Closed-walk bounds for the Γ-matrix Kitaev model on a four-coordinated hexagonal net, K = (3, 1)

Spins 3/2, each with five anticommuting Hermitian matrices Γ that square to 1, sit on an infinite four-coordinated hexagonal net. Its 3D cell has three sites (A1 to A3), and A3(0,0,−1) is A3 shifted by (0,0,−1) cells. Each cell's six bonds form two symmetry classes:
class 1, K₁ = 3: A1–A2, A1–A3(0,0,−1), A2–A3 (making chains)
class 2, K₂ = 1: A1–A1(1,1,0), A2–A2(1,0,0), A3–A3(0,1,0) (making chains)
A site uses a different Γ for each of its bonds in H = Σ K ΓᵢΓⱼ. Bound the ground-state energy per site, e, without assuming a flux sector.

Bounds are rounded outwards (lower ones down, upper ones up). Gaps come from the printed bounds.

Kitaev's mapping turns H into free Majorana fermions with conserved bond signs uᵢⱼ = −uⱼᵢ = ±1. For the best signs, e = −⟨|ε|⟩/2, averaged over the eigenvalues ε of Mᵢⱼ = iKuᵢⱼ. Row sums show |ε| ≤ 8. The moments μₙ = ⟨εⁿ⟩ count closed walks, and odd loops cancel against their reverses. Let w₁, w₂, w₃, w₄, w₅, w₆, w₇ be the mean product of iu around these loops, from −1 (π flux) to 1:
w₁: A1–A2–A3–A3(0,1,0)–A2(0,1,0)–A1(0,1,0)–A3(0,1,−1)–A3(0,0,−1), three octagons a cell
w₂: A2–A3–A3(0,1,0)–A2(0,1,0)–A2(1,1,0)–A3(1,1,0)–A3(1,0,0)–A2(1,0,0), three octagons a cell
w₃: A1–A2–A2(1,0,0)–A3(1,0,0)–A3(1,1,0)–A2(1,1,0)–A2(0,1,0)–A1(0,1,0)–A3(0,1,−1)–A3(0,0,−1), twelve decagons a cell
w₄: A1–A2–A3–A3(0,1,0)–A3(0,2,0)–A2(0,2,0)–A1(0,2,0)–A3(0,2,−1)–A3(0,1,−1)–A3(0,0,−1), three decagons a cell
w₅: A2–A3–A3(0,1,0)–A2(0,1,0)–A2(1,1,0)–A2(2,1,0)–A3(2,1,0)–A3(2,0,0)–A2(2,0,0)–A2(1,0,0), six decagons a cell
w₆: A1–A2–A3–A3(0,1,0)–A3(0,2,0)–A2(0,2,0)–A2(1,2,0)–A2(2,2,0)–A1(2,2,0)–A1(1,1,0), six decagons a cell
w₇: A1–A2–A2(1,0,0)–A2(2,0,0)–A1(2,0,0)–A1(1,−1,0)–A3(1,−1,−1)–A3(1,0,−1)–A3(1,1,−1)–A1(1,1,0), three decagons a cell
With ΣK² = 20 at A1,
  μ₂ = 20
  μ₄ = 636
  μ₆ = 23240
  μ₈ = 912364 + 11664w₁ + 1296w₂
  μ₁₀ = 37467000 + 1516320w₁ + 194400w₂ + 58320w₃ + 14580w₄ + 3240w₅ + 3240w₆ + 1620w₇
  μ₁₂ = 1587493464 + 129260448w₁ + 18623520w₂ + 9937728w₃ + 2484432w₄ + 614304w₅ + 614304w₆ + 307152w₇ + 1916784v
where −1 ≤ v ≤ 1 averages the 126 further loops a cell that 12 steps can trace.

Cauchy–Schwarz gives e ≥ −√μ₂/2 ≥ −2.2361. An even polynomial that touches t = |ε| from above at 3 and 6 uses more:
  32076 + 6075t² − 108t⁴ + t⁶ − 26244t = (t − 3)²(t − 6)²(99 + 18t + t²) ≥ 0.
Averaging gives 26244⟨|ε|⟩ ≤ 108128 for any flux. So e ≥ −13516/6561 > −2.0601.

For a trial sector, take u = 1 along each bond as listed, but −1 on A1–A3(0,0,−1), A1–A1(1,1,0), A2(0,0,1)–A3(0,0,1), A2(0,0,1)–A2(1,0,1), A1(0,1,0)–A1(1,2,0) and A2(0,1,1)–A2(1,1,1), repeated by (1,2,1), (1,2,−1) and (1,0,0). Then w₁ = −1, w₂ = −1/3, w₃ = 1/3, w₄ = 1, w₅ = 1/3, w₆ = 1 and w₇ = 1/3, and this sector has μ₄ = 636 and μ₆ = 23240. Hölder's inequality gives e ≤ −√(μ₂³/μ₄)/2 ≤ −1.7733, and polynomials under |ε| of degree 8, 12 and 32 give −1.9351, −1.9706 and −2.0090. An uncertified band sum is −2.0133.

Any even polynomial above |ε| on [0, 8] bounds e from below once every loop is given its worst flux. A linear program picks one of each degree, and Sturm's theorem checks it. The last two columns describe the uncertified optimum, and like the gap they use the loop relations.
degree | loop types | e ≥ | with loop relations | relative gap to −2.0090 | touches at t | w₁, w₂, w₃, w₄
2 | 0 | −2.2361 | −2.2361 | 11% | 4.5 | –
4 | 0 | −2.1397 | −2.1397 | 6.5% | 3.8, 8.0 | –
6 | 0 | −2.0566 | −2.0566 | 2.4% | 2.6, 6.2 | –
8 | 2 | −2.0475 | −2.0475 | 1.9% | 2.4, 6.0, 8.0 | −1, −1
10 | 7 | −2.0318 | −2.0305 | 1.1% | 1.9, 4.5, 6.4 | −1, −1, 1, 1
12 | 26 | −2.0289 | −2.0273 | 0.91% | 1.8, 4.2, 6.3, 8.0 | −1, −1, 1, 1
14 | 97 | −2.0260 | −2.0226 | 0.68% | 1.5, 3.7, 5.8, 6.6 | −1, −1, 1, 1
Loops of types 1 and 2 merge into one of type 3, whose sign is their product. That relation requires −w₁ + w₂ + w₃ ≤ 1. Without the relations, the optimum at degree 10 has w₁ = −1, w₂ = 1 and w₃ = 1, which makes the left side 3.

The best lower bound is the table's entry for degree 14 with loop relations, from a separate polynomial that isn't printed. So −2.0226 ≤ e ≤ −2.0090. At degree 14 with the loop relations, w₁ ≥ 0.38 would force e ≥ −2.0088, so over 31% of those octagons have π flux. The 0.0136 between the bounds is too wide for this energy argument to fix the sign of w₁, w₂ or w₃. Only w₁, w₂ and w₃ were tested in this way.